Ground-state bootstrap of a soft mode with three components

On the whole of ℝ³, with ħ = 1, H = ½(p_x² + p_y² + p_z²) + V and
  V = −(x² + y² + z²) + 0.5(x² + y² + z²)² + 2(x²y² + x²z² + y²z²) − 0.25(xy + yz + xz).
Bound the ground energy E₀ on both sides.

Bounds, including derived ones, are rounded outwards (lower ones down, upper ones up). Widths, growth factors and percentages come from the printed numbers, and keep two significant digits.

Expanded, V = 0.5x⁴ + 3x²y² + 3x²z² + 0.5y⁴ + 3y²z² + 0.5z⁴ − x² − 0.25xy − 0.25xz − y² − 0.25yz − z². The ground state is invariant under (x, y, z) → (−x, −y, −z), (y, z) → (z, y) and (x, y) → (y, x). The partial derivatives of V are
  V_x = 2x³ + 6xy² + 6xz² − 2x − 0.25y − 0.25z
  V_y = 6x²y + 2y³ + 6yz² − 0.25x − 2y − 0.25z
  V_z = 6x²z + 6y²z + 2z³ − 0.25x − 0.25y − 2z
Stationarity, ⟨[H, O]⟩ = 0, gives
  O = xp_x: ⟨p_x²⟩ = 2⟨x⁴⟩ + 6⟨x²y²⟩ + 6⟨x²z²⟩ − 2⟨x²⟩ − 0.25⟨xy⟩ − 0.25⟨xz⟩
So E₀ = ⟨ε⟩, with ε = 1.5x⁴ + 9x²y² + 9x²z² + 1.5y⁴ + 9y²z² + 1.5z⁴ − 2x² − 0.5xy − 0.5xz − 2y² − 0.5yz − 2z².

Every state has ⟨O†O⟩ ≥ 0, and the ground state also has ⟨O†[H, O]⟩ ≥ 0, as O cannot lower its energy. For O = ∂_x + W, with a polynomial W, these are ⟨P⟩ ≥ 0 and ⟨N⟩ ≥ 0, where
  P = xV_x + W² − W_x, N = ½V_xx − 2WV_x + 0.5|∇W|², and likewise in the other variables.

From below:
  O = ∂_x + x: P₁ = 2x⁴ + 6x²y² + 6x²z² − x² − 0.25xy − 0.25xz − 1
  O = ∂_y + y: P₂ = 6x²y² + 2y⁴ + 6y²z² − 0.25xy − y² − 0.25yz − 1
  O = ∂_z + z: P₃ = 6x²z² + 6y²z² + 2z⁴ − 0.25xz − 0.25yz − z² − 1
  ε − 0.5P₁ − 0.5P₂ − 0.5P₃ = 0.5x⁴ + 3x²y² + 3x²z² + 0.5y⁴ + 3y²z² + 0.5z⁴ − 1.5x² − 0.25xy − 0.25xz − 1.5y² − 0.25yz − 1.5z² + 1.5
This equals 0.3 + vᵀGv, where the positive pivots of G's Gaussian elimination show that it is a sum of squares:
  v = (z², yz, y², xz, xy, x², 1), G = [0.5, 0, 0.49, 0, 0.09, 0.49, −0.75; 0, 2.02, 0, −0.09, −0.09, 0.09, −0.125; 0.49, 0, 0.5, 0.09, 0, 0.49, −0.75; 0, −0.09, 0.09, 2.02, −0.09, 0, −0.125; 0.09, −0.09, 0, −0.09, 2.02, 0, −0.125; 0.49, 0.09, 0.49, 0, 0, 0.5, −0.75; −0.75, −0.125, −0.75, −0.125, −0.125, −0.75, 1.2], pivots ≈ 0.50, 2.0, 0.020, 1.6, 1.5, 0.0092, 0.049
Hence E₀ ≥ 0.3.

From above:
  O = ∂_x + 3.3x: N₄ = −13.2x⁴ − 39.6x²y² − 39.6x²z² + 16.2x² + 1.65xy + 1.65xz + 3y² + 3z² + 4.445
  O = ∂_y + 3.3y: N₅ = −39.6x²y² − 13.2y⁴ − 39.6y²z² + 3x² + 1.65xy + 16.2y² + 1.65yz + 3z² + 4.445
  O = ∂_z + 3.3z: N₆ = −39.6x²z² − 39.6y²z² − 13.2z⁴ + 3x² + 1.65xz + 3y² + 1.65yz + 16.2z² + 4.445
  −ε − 0.13N₄ − 0.13N₅ − 0.13N₆ = 0.216x⁴ + 1.296x²y² + 1.296x²z² + 0.216y⁴ + 1.296y²z² + 0.216z⁴ − 0.886x² + 0.071xy + 0.071xz − 0.886y² + 0.071yz − 0.886z² − 1.73355
This equals −2.7 + vᵀGv:
  v = (z², yz, y², xz, xy, x², 1), G = [0.216, 0, 0.21, 0, −0.02, 0.21, −0.443; 0, 0.876, 0, 0.02, 0.02, −0.02, 0.0355; 0.21, 0, 0.216, −0.02, 0, 0.21, −0.443; 0, 0.02, −0.02, 0.876, 0.02, 0, 0.0355; −0.02, 0.02, 0, 0.02, 0.876, 0, 0.0355; 0.21, −0.02, 0.21, 0, 0, 0.216, −0.443; −0.443, 0.0355, −0.443, 0.0355, 0.0355, −0.443, 0.96645], pivots ≈ 0.22, 0.88, 0.012, 0.84, 0.84, 0.0083, 0.039
Hence E₀ ≤ 2.7.

Give weight 1 to x, y and z and weight 2 to each momentum. Both conditions, for all O up to a total weight, and stationarity, for products of two such O, form a semidefinite program in the moments. Its least and greatest ⟨H⟩ bound E₀, and its duals are checked exactly. The width between the bounds is relative to the zero-point energy, E₀ − min V ≈ 1.99.

constraints | free moments | lower | upper | width | seconds
⟨V⟩ with position moments only | 6 | −0.5167 | none | — | 0.04
weight 2, without ⟨O†[H, O]⟩ ≥ 0 | 6 | 0.36 | none | — | 0.05
weight 2 (13 operators) | 6 | 0.36 | 2.64 | 1.1 | 0.09
weight 3 (32 operators) | 15 | 1.457 | 1.65 | 0.097 | 0.2
weight 4 (71 operators) | 29 | 1.47361 | 1.4785 | 0.0025 | 0.8
weight 5 (140 operators) | 54 | 1.4738538 | 1.473882 | 1.4×10⁻⁵ | 4
weight 6 (259 operators) | 92 | 1.47385668 | 1.47385689 | 1.1×10⁻⁷ | 27

Trial states give E₀ ≤ 1.545 (Hartree product) and E₀ ≤ 1.47385672 (24 oscillator states a variable). The bootstrap's upper bound passes the first at weight 4.

With constraints left out at weight 4, each bound's distance from the opposite end of the best interval, [1.47385668, 1.47385672], grows by the factor in brackets:

restriction | lower | upper
no product of two momenta | 1.4719 (×7.9) | 1.4796 (×1.2)
no O above weight 2 mixes variables | 0.80 (×2700) | 2.42 (×200)
⟨O†O⟩ only without momenta | 0.75 (×2900) | 1.90 (×92)
⟨O†[H, O]⟩ ≥ 0 only to weight 3, stationarity kept | 1.457 (×68) | 1.65 (×38)
⟨O†O⟩ only to weight 3 | 1.458 (×64) | 1.561 (×19)

The same constraints bound other means. The further columns are uncertified.

mean of | certified at weight 4 | a loose optimum at weight 2, without ⟨O†[H, O]⟩ ≥ 0 | Hartree product state
x² | [0.3035, 0.3060] | 0.50 | 0.29
xy | [0.0094, 0.0113] | 0.026 | 0 within 10⁻⁴
x⁴ | [0.2653, 0.2706] | 0.75 | 0.23
p_x² | [0.8603, 0.8621] | 0.50 | 0.88

O = x + 0.84y + 0.84z − 0.03x³ − 0.12x²y − 0.12x²z − 0.14xy² − 0.14xz² has zero mean, ⟨O[H, O]⟩ ≤ 1.0486 and ⟨O²⟩ ≥ 0.6846, so E₁ − E₀ ≤ 1.532 (diagonalization gives 1.501). The variance of x is at least 0.303, so the dipole sum rule makes its polarizability at least 4 × 0.303² ≥ 0.367. A Gaussian with variances 0.28, 0.28 and 0.28 gives E₀ ≤ 1.5577, above the best upper bound by 4.2% of the zero-point energy.